Whole electrons as constraints: FNS as the N–F bond stretches, (6e, 6o)

The model geometry is Cs, with these bond lengths in Å: N–F 1.38; N–S 1.56. Angle: S–N–F 113°. From there N–F is set to r = 1.38, 2.8, 3.4 and 4.4 Å, the pieces moving rigidly. At each point H is the Coulomb Hamiltonian of 6 electrons in the 6 active orbitals of a ¹A′ CASSCF/cc-pVDZ solution, with 13 inner orbitals (11 a′, 2 a″) kept full. This finite model is defined by its integrals in double precision, and its lower bounds say nothing about the continuum.

The active orbitals are rotated to diagonalize their Löwdin population on one side of the bond, A (F), assigned to A if that exceeds ½, and made natural within each side. At 4.4 Å, A has orbital 1 of these (Cs labels):
1 (a′): F 2p
2 (a′): σ(N–S); N 2p 54%, S 3p 41%
3 (a″): π(N–S); S 3p 53%, N 2p 46%
4 (a′): in-plane π*(N–S); N 2p 83%, S 3p 16%
5 (a″): π*(N–S); N 2p 53%, S 3p 46%
6 (a′): σ*(N–S); S 3p 45%, N 2p 30%

E(r) is H's lowest singlet eigenvalue, in millihartree (mEh) from −551.395 hartree, and the stretching energy is E(4.4 Å) − E(1.38 Å). Do the density-matrix lower bounds share out fractions of an electron, and what does it buy to forbid that?

Energy bounds are rounded outwards (lower ones down, upper ones up). The gaps and percentages that follow come from the printed numbers.

⟨H⟩ is linear in the one- and two-electron density matrices (the moments), so its minimum under conditions that every state obeys is a lower bound, here certified in interval arithmetic. The minimizing moments are called the optimum. With annihilators a, occupations n = a†a and their total N, ⟨B†B⟩ ≥ 0 for any linear combination B of monomials aa (D), a†a† (Q) or a†a (G). For aaa (T1) or a†aa (T2), the three-electron terms cancel in ⟨B†B + BB†⟩ ≥ 0. The moments are spin-invariant, and obey the sum rules ⟨X(N − 6)⟩ = ⟨XS_z⟩ = 0 for X = 1 or a†a.

A count K, meaning a sum of occupations with integer coefficients, has integer eigenvalues, so ⟨(K − j)(K − j − 1)⟩ ≥ 0 for every whole j. This cut is linear in the moments. It says that if ⟨K⟩ has the fractional part f, then K's variance is at least f(1 − f), where G only asks for 0.

Full CI gives a numerically exact trial state Ψ, and a stretching energy of 49.476 mEh. Each lower bound below is followed by its gap to the trial energy, as a share of that. N_A counts the active electrons on A, and is listed by its mean and variance (rounded and uncertified).
r | E ≤ | N_A in Ψ | E ≥ by DQG | its N_A | E ≥ by DQG+T1+T2 | its N_A
1.38 Å | −0.128 | 1.243, 0.342 | −6.87 (14%) | 1.241, 0.337 | −0.568 (0.89%) | 1.242, 0.342
2.8 Å | 47.437 | 1.007, 0.009 | 39.10 (17%) | 1.007, 0.009 | 47.005 (0.87%) | 1.007, 0.009
3.4 Å | 48.918 | 1.001, 0.001 | 40.65 (17%) | 1.001, 0.001 | 48.499 (0.85%) | 1.001, 0.001
4.4 Å | 49.348 | 1.000, 0.000 | 41.09 (17%) | 1.000, 0.000 | 48.930 (0.84%) | 1.000, 0.000
At 4.4 Å neither optimum clearly breaks the cut for N_A, but other counts can still be too sharp.

At 4.4 Å, Ψ has the leading weights |122100⟩ 0.918, |120120⟩ 0.046, |111111⟩ 0.016, |121110⟩ 0.010 (digits are occupations), and the mean occupations 1.00, 1.97, 1.88, 1.00, 0.12, 0.03. The DQG optimum has 1.00, 1.96, 1.86, 1.00, 0.14, 0.04. A search over coefficients 0 and ±1 now adds, at first one at a time, cuts that are violated by over 0.001 (n with no arrow counts both spins). Each line describes the optimum under the cuts above it, only the first few are shown, and a sum marked ≈ was taken before rounding. From DQG, each line's cut is the best of up to six tried.

From DQG, where E ≥ 41.09:
K = n₁ + n₂ + n₆ − n₃↓ − n₄ − n₅ has the mean 0.930 and the variance 0.050, below 0.930×0.070 = 0.065 (in Ψ, 0.939 and 0.064). Imposing ⟨K(K − 1)⟩ ≥ 0 gives E ≥ 41.14, with 0.6% of the gap closed.
K = n₃ + n₅ − n₁ − n₂↑ has the mean 0.0214 and the variance 0.0145, below 0.0214×0.9786 = 0.0209 (in Ψ, 0.0164 and 0.0193). Imposing ⟨K(K − 1)⟩ ≥ 0 gives E ≥ 41.19, with 1.2% of the gap closed so far.
K = n₁↑ + n₄↑ + n₅↑ has the mean 1.0700 and the variance 0.0636, below 0.0700×0.9300 = 0.0651 (in Ψ, 1.0611 and 0.0583). Imposing ⟨(K − 1)(K − 2)⟩ ≥ 0 gives E ≥ 41.25, with 1.9% of the gap closed so far.
K = n₁ + n₃↑ − n₂↓ − n₆↓ has the mean 0.9308 and the variance 0.0588, below 0.9308×0.0692 = 0.0644 (in Ψ, 0.9389 and 0.0594). Imposing ⟨K(K − 1)⟩ ≥ 0 gives E ≥ 41.34, with 3.0% of the gap closed so far.

At 2.8 Å, the orbitals are 1 [F 2p, a′], 2 [σ(N–S), a′], 3 [π(N–S), a″], 4 [in-plane π*(N–S), a′], 5 [π*(N–S), a″] and 6 [σ*(N–S), a′], with the first on A. Ψ has the leading weights |122100⟩ 0.910, |120120⟩ 0.046, |111111⟩ 0.016, |121110⟩ 0.0097, and the mean occupations 1.01, 1.97, 1.88, 0.99, 0.12, 0.03. The DQG optimum has 1.01, 1.96, 1.86, 0.99, 0.14, 0.04.

From DQG, where E ≥ 39.10:
K = n₂↑ + n₆↑ − n₅↓ has the mean 0.9290 and the variance 0.0623, below 0.9290×0.0710 = 0.0660 (in Ψ, 0.9390 and 0.0593). Imposing ⟨K(K − 1)⟩ ≥ 0 gives E ≥ 39.17, with 0.8% of the gap closed.
K = n₃ + n₅ + n₆↑ has the mean 2.0205 and the variance 0.0154, below 0.0205×0.9795 = 0.0201 (in Ψ, 2.0164 and 0.0172). Imposing ⟨(K − 2)(K − 3)⟩ ≥ 0 gives E ≥ 39.23, with 1.6% of the gap closed so far.
K = n₁↑ + n₃↑ + n₄↑ has the mean 1.9300 and the variance 0.0638, below 0.9300×0.0700 = 0.0651 (in Ψ, 1.9391 and 0.0583). Imposing ⟨(K − 1)(K − 2)⟩ ≥ 0 gives E ≥ 39.30, with 2.4% of the gap closed so far.
K = n₁↑ + n₄↑ + n₅↑ has the mean 1.0697 and the variance 0.0637, below 0.0697×0.9303 = 0.0648 (in Ψ, 1.0611 and 0.0583). Imposing ⟨(K − 1)(K − 2)⟩ ≥ 0 gives E ≥ 39.37, with 3.2% of the gap closed so far.

The lower bounds after up to 36 such cuts each (at most 12 a round), with the share of each gap that the cut for N_A alone closes, and that all of them close (– if the search found none violated by over 0.001 at the start, or there was no gap):
r | DQG and cuts | N_A alone | all cuts | DQG+T1+T2 and cuts | N_A alone | all cuts
1.38 Å | −6.80 (13%) | – | 1.0% | −0.568 (0.89%) | – | –
2.8 Å | 39.40 (16%) | – | 3.6% | 47.005 (0.87%) | – | –
3.4 Å | 40.94 (16%) | – | 3.5% | 48.499 (0.85%) | – | –
4.4 Å | 41.46 (16%) | – | 4.5% | 48.930 (0.84%) | – | –

At 4.4 Å, DQG with cuts (5.7 s, the whole search included) is still looser than DQG+T1+T2 without (1 s). In this orbital space the stretching energy is at least 41.09 − (−0.128) = 41.218 mEh by DQG, and at least 48.930 − (−0.128) = 49.058 by DQG+T1+T2.